Raising a lower bound with dressed operators: one C≡N bond of CN⁻ at 2.10 Å

CN⁻, with its nuclei 2.10 Å apart along z. We keep 6 electrons in 6 localized RHF/cc-pVTZ orbitals, and freeze the other 8. Filled in the mean field: 1 = σ(C–N), 2 = πx(C–N), 3 = πy(C–N). Empty: 4 = πx*(C–N), 5 = πy*(C–N), 6 = σ*(C–N).

Let a_p and b_p remove an up and a down electron from orbital p, and E_pq = a_p†a_q + b_p†b_q. Then H = Σ h_pq E_pq + ½ Σ (pq|rs) (E_pq E_rs − δ_qr E_ps) is defined by these rounded integrals, with h_pq = h_qp and (pq|rs) = (qp|rs) = (rs|pq). Any others are set to zero. That can drop small repulsion integrals, apart from their mean field, which we add to h. With that and the rounding, this H is only a model of the active space. Energies are in millihartree.
h11 = −2135, h22 = −2146, h33 = −2146, h44 = −1776, h55 = −1776, h66 = −2255, h16 = 252, h24 = 209, h35 = 209
(11|11) = 553, (11|22) = 352, (11|33) = 352, (11|44) = 466, (11|55) = 466, (11|66) = 434, (22|22) = 501, (22|33) = 458, (22|44) = 329, (22|55) = 312, (22|66) = 509, (33|33) = 501, (33|44) = 312, (33|55) = 329, (33|66) = 509, (44|44) = 524, (44|55) = 476, (44|66) = 369, (55|55) = 524, (55|66) = 369, (66|66) = 638
(12|12) = 16, (13|13) = 16, (14|14) = 30, (15|15) = 30, (16|16) = 114, (23|23) = 22, (24|24) = 91, (25|25) = 7, (26|26) = 25, (34|34) = 7, (35|35) = 91, (36|36) = 25, (45|45) = 24, (46|46) = 15, (56|56) = 15
(11|16) = 74, (11|24) = 42, (11|35) = 42, (22|16) = −86, (22|24) = −106, (22|35) = −91, (33|16) = −86, (33|24) = −91, (33|35) = −106, (44|16) = 80, (44|24) = 70, (44|35) = 58, (55|16) = 80, (55|24) = 58, (55|35) = 70, (66|16) = −103, (66|24) = −96, (66|35) = −96
(12|14) = 14, (12|26) = −10, (12|46) = 13, (13|15) = 14, (13|36) = −10, (13|56) = 13, (14|26) = 8, (14|46) = 15, (15|36) = 8, (15|56) = 15, (16|24) = 83, (16|35) = 83, (23|25) = −8, (23|34) = −8, (23|45) = 8, (24|35) = 77, (25|34) = 7, (25|45) = 6, (26|46) = −8, (34|45) = 6, (36|56) = −8

E₀ is the lowest energy of this finite-basis H for 6 electrons with total spin 0. ⟨H⟩ is linear in the moments γ_pq = ⟨E_pq⟩ and Γ(pq|rs) = ⟨E_pq E_rs⟩ − δ_qr γ_ps, the spin-free one- and two-electron reduced density matrices (RDMs). As H is real, we can take the state to be real, with γ_pq = γ_qp and Γ(pq|rs) = Γ(rs|pq) = Γ(qp|sr). Minimizing ⟨H⟩ over all values of the moments that meet a chosen set of necessary conditions is a semidefinite program, and gives a lower bound (the variational 2-RDM method, or bootstrap).

Our operators are the excitations E_pq, the triplet excitations M_pq = √6 b_p†a_q, the singlet pairs S_pq = b_q a_p + b_p a_q, the triplet pairs T_pq = √6 a_q a_p, the hole pairs S† and T†, and c_p = √2 a_p and c†. The square roots only clear fractions. Averaging a state over all directions of its spin leaves γ and Γ unchanged, so we always do so, for trial states too. Then γ and Γ determine the averages of our operators' products. Normal ordering gives
⟨M_pq†M_rs⟩ = 3δ_pr γ_qs − Γ(qp|rs) − 2Γ(qs|rp)
⟨S_pq†S_rs⟩ = Γ(pr|qs) + Γ(ps|qr)

The N-representability conditions that we impose are:
- Sum rules, two for the number of electrons and one for the total spin: Σ γ_pp = 6, Σ_r Γ(pq|rr) = 5γ_pq and Σ_r Γ(pr|rq) = −γ_pq.
- Box bounds: 0 ≤ γ_pp ≤ 2, 0 ≤ Γ(pp|qq) ≤ 4, and any other γ is within ±1 and Γ within ±2.
- ⟨A†A⟩ ≥ 0 for each single operator A above.
- The square O†O has ⟨O†O⟩ ≥ 0 for every real combination O of the operators in a chosen basis, so that their moment matrix ⟨A†B⟩ is positive semidefinite. It has a block for each type of operator, and the constant 1 counts as type E. Complete blocks give the P (S, T), Q (S†, T†) and G (E, M) conditions.

This H is small enough to diagonalize, so we do that first. To make a trial state, we take the main kets of the exact lowest state, and optimize and round their amplitudes. This trial state, which we don't normalize, gives an upper bound. In its kets, pq creates the singlet pair a_p†b_q† + a_q†b_p†, and pp creates a_p†b_p†.
ψ = 100|11 22 33⟩ − 34|16 22 33⟩ + 32|11 22 35⟩ + 32|11 24 33⟩ − 27|16 22 35⟩ − 27|16 24 33⟩ − 24|11 22 55⟩ − 23|11 33 44⟩ − 12|14 26 33⟩ − 12|15 22 36⟩ − 11|22 33 66⟩ + 10|11 23 45⟩ + 9|16 22 55⟩ + 9|16 33 44⟩ + 7|16 24 55⟩ + 7|16 25 34⟩ + 7|16 35 44⟩ + 6|24 35 66⟩ + 5|11 44 55⟩ − 5|16 44 55⟩ + 5|22 55 66⟩ + 5|33 44 66⟩ − 3|11 24 55⟩ − 3|11 35 44⟩ + 3|14 26 55⟩ + 2|12 35 46⟩ + 2|15 36 44⟩
Its energy is U ≈ −6972.030, and its correlation energy, counted from its first ket, is 213. The orbitals hold 1.64, 1.69, 1.69, 0.31, 0.31 and 0.36 electrons. By the gap we mean U minus the lower bound, and by a gain or loss a rise or fall of the lower bound. We also solve with complete blocks beforehand, and use that bound and E₀ to judge our progress and decide when to stop.

We start with these operators in the basis:
Complete blocks: E, S†, T†
The bound is then −7012.1.

The solver's cost grows with the size of the moment matrix, so here we add dressed operators: fixed combinations of up to 5 terms, each of which takes only one row. To find candidates, we take the matrix that each block would have if it were complete, as 1 − θ times its value at the minimizer plus θ times its value in ψ. We search it for small submatrices with a negative eigenvalue, and round the lowest eigenvectors of the most promising. There are three ways to use each: imposing only its own square, adding it to the basis as one operator, so that it can mix with the others in its block, and adding each of its terms separately. Each way includes the one before. At each step we try each candidate as one operator, and keep the one that gains most. Afterwards we compare the three ways for the winner and a random sample of the others. Choices are made before rounding, and ties or very near ties are broken arbitrarily. Gains, losses and computed bounds follow from the rounded gaps, so a very small gain or loss shows as zero. Moments, matrix entries, weights and other diagnostics are each rounded from unrounded values, so they can disagree in the last digits, or show as zero when small. Numbers are computed in floating point unless they are called proved. Proved bounds are rounded outwards, and the windows between them come from the printed numbers, as do percentages. By the minimizer we mean the optimal moments, taken near their analytic centre if they aren't unique.

The dual solution is a certificate: it writes ⟨H⟩ as the bound plus nonnegative terms, such as weighted squares. A term's slack is its value in ψ, so the slacks add up to the gap and show where the bound, or ψ, falls short. In a tight certificate, an operator's square can therefore have a large weight only if the operator nearly annihilates ψ. A certificate's split into squares isn't unique, so squares that we quote in different places can come from different splits.

Step 1. The gap is 40.1. We try 12 candidates, and show 4.
Slack in each block or other part of the certificate, leaving out any that rounds to zero: single operators 1.1, E 27.8, S† 10.2, T† 1.0.
The off-diagonal moments that lower the minimizer's energy most, relative to ψ, are Γ(16|24) = −0.53 (−0.44 in ψ; coefficient 166 in ⟨H⟩, counting every term with this moment), Γ(16|35) = −0.53 (−0.44 in ψ; coefficient 166 in ⟨H⟩), Γ(16|16) = −0.24 (−0.12 in ψ; coefficient 114 in ⟨H⟩) and Γ(24|35) = −0.23 (−0.15 in ψ; coefficient 154 in ⟨H⟩).
The minimizer has Γ(45|45) = −0.28 (0.00 in ψ; coefficient 24 in ⟨H⟩), Γ(33|33) = 1.45, Γ(34|34) = −0.01, Γ(35|35) = −0.41, Γ(44|44) = 0.03 and Γ(55|55) = 0.03. For O = S55 + 0.8 S44 + 0.2 S33,
⟨O†O⟩ = 2Γ(55|55) + 1.28Γ(44|44) + 0.08Γ(33|33) + 3.2Γ(45|45) + 0.8Γ(35|35) + 0.64Γ(34|34) = 0.06 + 0.04 + 0.12 − 0.90 − 0.33 − 0.01 = −1.02, against 0.12 in ψ.
θ | O | ⟨O†O⟩ | in ψ | gain from its square | as one operator | as separate terms
0 | M54 − 0.9 M45 + 0.5 M32 + 0.2 M43 | −1.3 | 1.0 | 0.6 | 0.6 | 0.6
0 | S44 + S55 + 0.2 S22 + 0.2 S33 | −1.4 | 0.03 | 2.6 | 2.6 | 2.8
0 | S44 + 0.8 S55 + 0.2 S22 | −1.0 | 0.12 | 1.8 | 1.8 | 2.1
0 | S55 + 0.8 S44 + 0.2 S33 | −1.0 | 0.12 | 1.8 | 1.8 | 2.1
We keep S44 + S55 + 0.2 S22 + 0.2 S33. To see why S55 and S33 go together, note that S55|11 22 55⟩ = S33|11 22 33⟩. These kets have amplitudes −24 and 100 in ψ, so they cancel in S55 + 0.24 S33. Its square averages to 0.012 in ψ, against 0.17 for S55 alone.

Step 2. The gap is 37.5. We try 7 candidates, and show 5.
Terms with most slack, taking at most one from each block: the square of E66 + 0.9 E33 + 0.9 E22 − 3.27 + … with weight 136 has 15; the square of S11† − 0.88 S16† + 0.85 S22† + 0.83 S33† + … with weight 12 has 3.3.
The minimizer has Γ(22|24) = 0.46 (0.41 in ψ; coefficient −212 in ⟨H⟩) and Γ(33|35) = 0.46 (0.41 in ψ; coefficient −212 in ⟨H⟩). For A = M22, B = M24, C = M33 and D = M35,
⟨A†A⟩ = 3γ22 − 3Γ(22|22) = 0.64
⟨A†B⟩ = 3γ24 − 3Γ(22|24) = −0.52, ⟨B†B⟩ = 3γ44 − 2Γ(22|44) − Γ(24|42) = 0.40
⟨A†C⟩ = −Γ(22|33) − 2Γ(23|32) = −0.06, ⟨B†C⟩ = −2Γ(23|34) − Γ(24|33) = −0.29, ⟨C†C⟩ = 3γ33 − 3Γ(33|33) = 0.64
⟨A†D⟩ = −Γ(22|35) − 2Γ(23|52) = −0.29, ⟨B†D⟩ = −2Γ(23|54) − Γ(24|53) = 0.13, ⟨C†D⟩ = 3γ35 − 3Γ(33|35) = −0.52, ⟨D†D⟩ = 3γ55 − 2Γ(33|55) − Γ(35|53) = 0.40
So O = A + B + C + D has ⟨O†O⟩ = −1.0, against 0.36 in ψ.
θ | O | ⟨O†O⟩ | in ψ | gain from its square | as one operator | as separate terms
0 | M24 + M35 + 0.9 M22 + 0.9 M33 − 0.2 M61 | −1.2 | 0.26 | 1.9 | 1.9 | 2.3
0 | M22 + M24 + M33 + M35 | −1.0 | 0.36 | 1.3 | 1.3 | 1.5
0 | S55 + 0.8 S66 + 0.3 S33 | −0.26 | 0.059 | 0.3 | 0.9 | 1.2
0.7 | S55 + 0.9 S66 + 0.5 S16 + 0.3 S11 + 0.3 S33 | −0.52 | 0.033 | 0.7 | 1.5 | 2.5
0 | S55 + S66 + 0.7 S35 + 0.5 S44 | −0.48 | 0.14 | 0.4 | 0.9 | 1.5
We keep M24 + M35 + 0.9 M22 + 0.9 M33 − 0.2 M61.

Step 3. The gap is 35.6. We try 11 candidates, and show 5.
The minimizer has Γ(56|56) = −0.07 (0.00 in ψ; coefficient 15 in ⟨H⟩), Γ(36|36) = −0.12 (0.00 in ψ; coefficient 25 in ⟨H⟩), Γ(35|35) = −0.42 (−0.34 in ψ; coefficient 91 in ⟨H⟩), Γ(33|33) = 1.41, Γ(55|55) = 0.13 and Γ(66|66) = 0.05. For O = S55 + 0.9 S66 + 0.4 S33,
⟨O†O⟩ = 2Γ(55|55) + 1.62Γ(66|66) + 0.32Γ(33|33) + 3.6Γ(56|56) + 1.6Γ(35|35) + 1.44Γ(36|36) = 0.26 + 0.08 + 0.45 − 0.25 − 0.67 − 0.17 = −0.30, against 0.14 in ψ.
θ | O | ⟨O†O⟩ | in ψ | gain from its square | as one operator | as separate terms
0 | M11 + 0.8 M35 − 0.7 M55 − 0.6 M44 − 0.5 M61 | −0.50 | 0.37 | 1.1 | 2.4 | 4.5
0 | M16 + 0.8 M11 − 0.5 M61 − 0.1 M42 | −0.18 | 0.17 | 0.6 | 3.1 | 4.1
0 | S44 + 0.9 S66 + 0.4 S22 | −0.31 | 0.14 | 0.3 | 1.0 | 1.4
0 | S44 + S66 + 0.3 S22 + 0.2 S11 | −0.43 | 0.088 | 0.5 | 1.1 | 1.7
0 | S55 + 0.9 S66 + 0.4 S33 | −0.30 | 0.14 | 0.3 | 1.0 | 1.4
We keep M16 + 0.8 M11 − 0.5 M61 − 0.1 M42. Note that M11|16 22 33⟩ = −M61|11 22 33⟩. These kets have amplitudes −34 and 100 in ψ, so they cancel in M11 − 0.34 M61. Its square averages to 0.30 in ψ, against 1.0 for M11 alone.

Step 4. The gap is 32.5. We try 11 candidates, and show 5.
The minimizer has Γ(22|55) = 0.68 (0.54 in ψ). For A = M25, B = M43 and C = M54,
⟨A†A⟩ = 3γ55 − 2Γ(22|55) − Γ(25|52) = 0.023
⟨A†B⟩ = −2Γ(24|35) − Γ(25|34) = 0.56, ⟨B†B⟩ = 3γ33 − 2Γ(33|44) − Γ(34|43) = 3.69
⟨A†C⟩ = −3Γ(25|45) = 0.18, ⟨B†C⟩ = −3Γ(34|54) = 0.15, ⟨C†C⟩ = 3γ44 − 2Γ(44|55) − Γ(45|54) = 1.07
So O = A − 0.1B − 0.1C has ⟨O†O⟩ = −0.074, against 0.060 in ψ.
θ | O | ⟨O†O⟩ | in ψ | gain from its square | as one operator | as separate terms
0 | M16 − 0.9 M24 − 0.8 M33 − 0.6 M22 − 0.3 M53 | −0.36 | 0.23 | 0.2 | 0.5 | 1.4
0 | M25 − 0.1 M43 − 0.1 M54 | −0.074 | 0.060 | 0.1 | 0.1 | 0.1
0 | S44 + S66 + 0.3 S22 + 0.2 S11 | −0.44 | 0.088 | 0.4 | 1.1 | 1.6
0 | S66 + 0.9 S44 + 0.8 S55 + 0.3 S22 + 0.3 S33 | −0.66 | 0.14 | 1.2 | 1.4 | 1.5
0 | T45 + 0.2 T34 | −0.046 | 0.087 | 0.1 | 0.1 | 0.1
We keep S66 + 0.9 S44 + 0.8 S55 + 0.3 S22 + 0.3 S33. Note that S44|11 33 44⟩ = S22|11 22 33⟩. These kets have amplitudes −23 and 100 in ψ, so they cancel in S44 + 0.23 S22. Its square averages to 0.012 in ψ, against 0.16 for S44 alone.

Step 5. The gap is 31.1. We try 9 candidates, and show 4.
The minimizer has Γ(25|45) = −0.05 (0.00 in ψ; coefficient 12 in ⟨H⟩) and Γ(34|54) = −0.04 (0.00 in ψ; coefficient 12 in ⟨H⟩). For A = S55, B = S44, C = S24 and D = S35,
⟨A†A⟩ = 2Γ(55|55) = 0.22
⟨A†B⟩ = 2Γ(45|45) = 0.032, ⟨B†B⟩ = 2Γ(44|44) = 0.23
⟨A†C⟩ = 2Γ(25|45) = −0.101, ⟨B†C⟩ = 2Γ(24|44) = −0.279, ⟨C†C⟩ = Γ(22|44) + Γ(24|42) = 0.37
⟨A†D⟩ = 2Γ(35|55) = −0.277, ⟨B†D⟩ = 2Γ(34|54) = −0.079, ⟨C†D⟩ = Γ(23|45) + Γ(25|43) = 0.00, ⟨D†D⟩ = Γ(33|55) + Γ(35|53) = 0.37
So O = A + 0.9B + 0.8C + 0.8D has ⟨O†O⟩ = −0.18, against 0.11 in ψ.
θ | O | ⟨O†O⟩ | in ψ | gain from its square | as one operator | as separate terms
0 | M35 + 0.8 M33 − 0.8 M66 + 0.5 M22 − 0.5 M61 | −0.32 | 0.33 | 0.1 | 0.2 | 1.2
0 | M25 − 0.2 M43 − 0.1 M54 | −0.090 | 0.10 | 0.1 | 0.1 | 0.1
0 | S55 + 0.9 S44 + 0.8 S24 + 0.8 S35 | −0.18 | 0.11 | 0.1 | 0.2 | 0.3
0 | T45 − 0.2 T25 | −0.041 | 0.089 | 0.1 | 0.1 | 0.1
We keep M35 + 0.8 M33 − 0.8 M66 + 0.5 M22 − 0.5 M61. Note that M66|16 22 33⟩ = M61|11 22 33⟩. These kets have amplitudes −34 and 100 in ψ, so they cancel in M66 + 0.34 M61. Its square averages to 0.30 in ψ, against 1.0 for M66 alone.

Step 6. The gap is 30.9. We try 9 candidates, and show 4.
The minimizer has Γ(33|44) = 0.666 (0.53 in ψ), γ22 = 1.63, γ44 = 0.367, Γ(22|55) = 0.73, Γ(24|35) = −0.248, Γ(25|34) = −0.09, Γ(25|52) = −0.28 and Γ(34|43) = −0.247. For O = M34 − 0.2 M52,
⟨O†O⟩ = [3γ44 − 2Γ(33|44) − Γ(34|43)] + 0.04[3γ22 − 2Γ(22|55) − Γ(25|52)] + 0.4[2Γ(24|35) + Γ(25|34)] = 0.016 + 0.148 − 0.234 = −0.070, against 0.092 in ψ.
θ | O | ⟨O†O⟩ | in ψ | gain from its square | as one operator | as separate terms
0 | M34 − 0.2 M52 | −0.070 | 0.092 | 0.1 | 0.1 | 0.1
0.7 | M24 + 0.9 M16 − 0.7 M35 − 0.25 M42 − 0.1 M61 | −0.36 | 0.12 | 0.3 | 0.5 | 1.6
0 | T45 + 0.2 T34 + 0.1 T23 − 0.1 T25 | −0.051 | 0.087 | 0.1 | 0.1 | 0.1
0 | T45 + 0.3 T34 + 0.1 T23 | −0.046 | 0.092 | 0.1 | 0.1 | 0.1
We keep M24 + 0.9 M16 − 0.7 M35 − 0.25 M42 − 0.1 M61. Note that M24|11 33 44⟩ = −M42|11 22 33⟩. These kets have amplitudes −23 and 100 in ψ, so they cancel in M24 − 0.23 M42. Its square averages to 0.11 in ψ, against 0.33 for M24 alone.

Step 7. The gap is 30.4. We try 6 candidates, and show 4.
The minimizer has Γ(33|44) = 0.68 (0.53 in ψ). For A = M34, B = M45 and C = M52,
⟨A†A⟩ = 3γ44 − 2Γ(33|44) − Γ(34|43) = 0.034
⟨A†B⟩ = −3Γ(34|54) = 0.17, ⟨B†B⟩ = 3γ55 − 2Γ(44|55) − Γ(45|54) = 0.97
⟨A†C⟩ = −2Γ(24|35) − Γ(25|34) = 0.58, ⟨B†C⟩ = −3Γ(25|45) = 0.13, ⟨C†C⟩ = 3γ22 − 2Γ(22|55) − Γ(25|52) = 3.78
So O = A − 0.1B − 0.1C has ⟨O†O⟩ = −0.066, against 0.060 in ψ.
θ | O | ⟨O†O⟩ | in ψ | gain from its square | as one operator | as separate terms
0 | M34 − 0.1 M45 − 0.1 M52 | −0.066 | 0.060 | 0.1 | 0.1 | 0.1
0 | S44 + 0.8 S24 + 0.8 S35 + 0.8 S55 | −0.22 | 0.12 | 0.2 | 0.2 | 0.3
0 | S44 + 0.8 S55 + 0.7 S24 + 0.7 S35 − 0.5 S66 | −0.26 | 0.10 | 0.2 | 0.3 | 0.3
0.7 | S44 + 0.5 S55 + 0.4 S35 + 0.3 S24 + 0.15 S22 | −0.11 | 0.022 | 0.1 | 0.2 | 0.3
We keep S44 + 0.8 S55 + 0.7 S24 + 0.7 S35 − 0.5 S66.

Step 8. The gap is 30.1. We try 6 candidates, and show 5.
The minimizer has Γ(33|44) = 0.686 (0.53 in ψ), γ22 = 1.62, γ44 = 0.378, Γ(22|55) = 0.68, Γ(24|35) = −0.232, Γ(25|34) = −0.120, Γ(25|52) = −0.30 and Γ(34|43) = −0.286. For O = M34 − 0.2 M52,
⟨O†O⟩ = [3γ44 − 2Γ(33|44) − Γ(34|43)] + 0.04[3γ22 − 2Γ(22|55) − Γ(25|52)] + 0.4[2Γ(24|35) + Γ(25|34)] = 0.048 + 0.152 − 0.234 = −0.034, against 0.092 in ψ.
θ | O | ⟨O†O⟩ | in ψ | gain from its square | as one operator | as separate terms
0 | M34 − 0.2 M52 | −0.034 | 0.092 | 0.0 | 0.0 | 0.0
0 | M24 + 0.9 M11 + 0.8 M22 + 0.7 M33 − 0.5 M61 | −0.18 | 0.19 | 0.2 | 1.1 | 1.2
0 | M25 − 0.15 M43 | −0.024 | 0.062 | 0.0 | 0.0 | 0.0
0 | S66 + 0.8 S55 + 0.6 S16 + 0.5 S11 + 0.3 S33 | −0.15 | 0.12 | 0.0 | 0.3 | 0.8
0.7 | S66 + 0.7 S55 + 0.5 S16 + 0.36 S11 + 0.2 S33 | −0.10 | 0.026 | 0.0 | 0.2 | 0.8
We keep M24 + 0.9 M11 + 0.8 M22 + 0.7 M33 − 0.5 M61.

With 8 dressed operators, the bound is −7000.98 and the gap is 28.95. We stop here, because the gap meets our target of 29.42. We did try 6 more candidates, which would have gained up to 0.51, but we leave them out. The operators' squares alone would leave a gap of 32.0, and their separate terms (16 operators) would leave 28.82.
For comparison, a greedy search with up to 8 plain operators, which also adds many operators at once and prunes them, picks these, with the gap after each: M24, M35, M44, M55, M61 and M66 → 34.5; M11 → 33.8. It takes one more step, to a gap of 33.5 with 8 operators added in all, but we undo it because it gains less per operator than this search's threshold for a last step, about 1.3% of the gap. For the dressed operators the threshold was 0.5%, so the comparison isn't on equal terms.

Completing every block, which gives all of P, Q and G, would leave a gap of 25.85. Adding the T1 and T2 conditions as well, ⟨O†O + OO†⟩ ≥ 0 for every cubic O, would leave 13.42.

The sum-of-squares certificate for the conditions that we chose, rounded to rational numbers and verified in exact arithmetic, proves E₀ ≥ −7000.98. These are some of its main squares:
weight | operator | slack
152 | E66 − 0.91 E16 + 0.89 E33 − 3.43 + … | 12.1
48 | E55 + 0.74 E44 + 0.55 E33 − 2.38 + … | 1.2
31 | E14 + 0.58 E46 + 0.5 E21 + 0.37 E41 + … | 1.2
31 | E15 + 0.59 E56 + 0.49 E31 + 0.37 E51 + … | 1.4
19 | E22 − 0.65 E35 + 0.62 E44 − 2.47 + … | 0.6
16 | E24 + 0.84 E44 − 0.65 E33 + 0.38 E35 + … | 1.4
The sum E33 + E55 counts the electrons in πy(C–N) and πy*(C–N) together, and that number fluctuates much less than its parts: its variance is 0 in ψ, against 0.30 for E55 alone.

With the trial state, we have proved −7000.98 ≤ E₀ ≤ −6972.02, a window of 28.96, or 14% of ψ's correlation energy. Our earlier diagonalization gave E₀ ≈ −6975.75, so the lower bound is off by 25.23 and the upper by 3.73.